Three proposed lower bounds for 5 electrons (3 up, 2 down) in a 3D trap

In the 3D continuum and in oscillator units, 5 electrons (3 up, 2 down) have H = Σ (pᵢ² + rᵢ²)/2 + Σ 3/rᵢⱼ, with ten pairs. E is the lowest energy.
Test these claims.
(a) Keep 0.4 of the trap with the kinetic energy, which scales the energy without repulsion, 21/2, and 0.6 with the repulsion, for a classical minimum: E ≥ (21/2)·√0.4 + 0.6^(1/3)·45/15^(1/3).
(b) The oscillator shells give at least 21/2, and by convexity the classical potential energy is at least 45/15^(1/3), so E ≥ 21/2 + 45/15^(1/3).
(c) Use 1/r ≥ 3/(2·2.9) − r²/(2·2.9³). An antisymmetric state of 5 fermions needs 5 quanta, so E ≥ 3/2 + 11·√(1 − 15/2.9³) + 45/2.9.

Final and intermediate bounds are rounded outwards (lower ones down, upper ones up) unless marked otherwise, with their coefficients rounded in the safe direction. Gaps come from the printed bounds.

1. A determinant. Fill the unit oscillator's orbitals, labelled by Cartesian quanta: (0,0,0) (1,0,0) (0,0,1) for spin up; (0,0,0) (0,1,0) for spin down. The pair distribution follows from the form factors ⟨a|e^(ik·r)|b⟩, quoted without e^(−x/2), where x = k²/2. Each mode contributes the Laguerre polynomial Lₙ(y) on the diagonal, and the squared modulus (m!/n!)y^(n−m)[Lₘ^(n−m)(y)]² between m < n quanta, with y half the square of that component of k. The squared form factors between different orbitals average to x/3 for (0,0,0)(1,0,0), (0,0,0)(0,0,1), (0,0,0)(0,1,0); x²/15 for (1,0,0)(0,0,1).
Averaged over directions, the square of the diagonal form factors' sum is 25 − 10x + x².
Exchange removes the sum of all squared moduli, 3 + 8x²/15 (spin up) and 2 + x²/5 (spin down).
Halving the rest, Σ⟨e^(ik·rᵢⱼ)⟩ = (10 − 5x + 2x²/15)e^(−x). By Fourier transformation, xʲe^(−x) adds to ⟨rˢ⟩ the Gaussian's value times (−s/2)(1 − s/2)…(j − 1 − s/2).
In Σ⟨1/rᵢⱼ⟩ the powers of x count as 1, 1/2, 3/4 times √(2/π), which gives (10 − 5/2 + 0.1)·√(2/π) ≤ 6.0640.
No particle can lose a quantum, so the centre of mass is in its ground state, and the relative motion has the oscillator energy 3 + 6 = 9, half of it kinetic.

2. The upper bound. Stretching only the relative coordinates by t gives ⟨H⟩ ≤ 3/2 + 9/(2t²) + 9t²/2 + 18.192/t. At t = 1.4, E ≤ 25.62.

3. A bound that holds. 1/r is convex in r², so 1/r ≥ 3/(2d) − r²/(2d³) for any d > 0, which leaves a solvable oscillator. The sum of rᵢⱼ² is the particle number times the sum of squared distances from the centre of mass, so only the relative modes soften, to a frequency Ω. Here Ω² = 1 − 15/d³ and the constant is 45/d. Filling shells, the relative modes give at least 9Ω. At and near the optimized d:
d = 2.5: Ω = √(1 − 15/2.5³) = 0.2 and E ≥ 3/2 + 9·0.2 + 45/2.5 = 21.3
d = 2.8: Ω = √(1 − 15/2.8³) ≥ 0.5627 and E ≥ 3/2 + 9·0.5627 + 45/2.8 ≥ 22.63
d = 3.5: Ω = √(1 − 15/3.5³) ≥ 0.8063 and E ≥ 3/2 + 9·0.8063 + 45/3.5 ≥ 21.61

4. The claims.
(a) comes to 22.03 (rounded down), and is sound. The trap is at least Σ rᵢⱼ²/10, and each of the 10 terms 0.6r²/10 + 3/r is bounded by its own minimum.
(b) comes to 28.74 (rounded down), and is false: the trial state lies at least 3.12 below it. Both numbers use the whole trap.
(c) comes to about 23.84, which the bounds here don't decide. The argument fails. The spatial function is antisymmetric only within the 3 up and the 2 down, which needs three quanta.

Result: 22.63 ≤ E ≤ 25.62. Relative to the trial energy's rise above the free level, 25.62 − 21/2 = 15.12, the gaps are 19.8% (tangent) and 23.7% (claim (a)).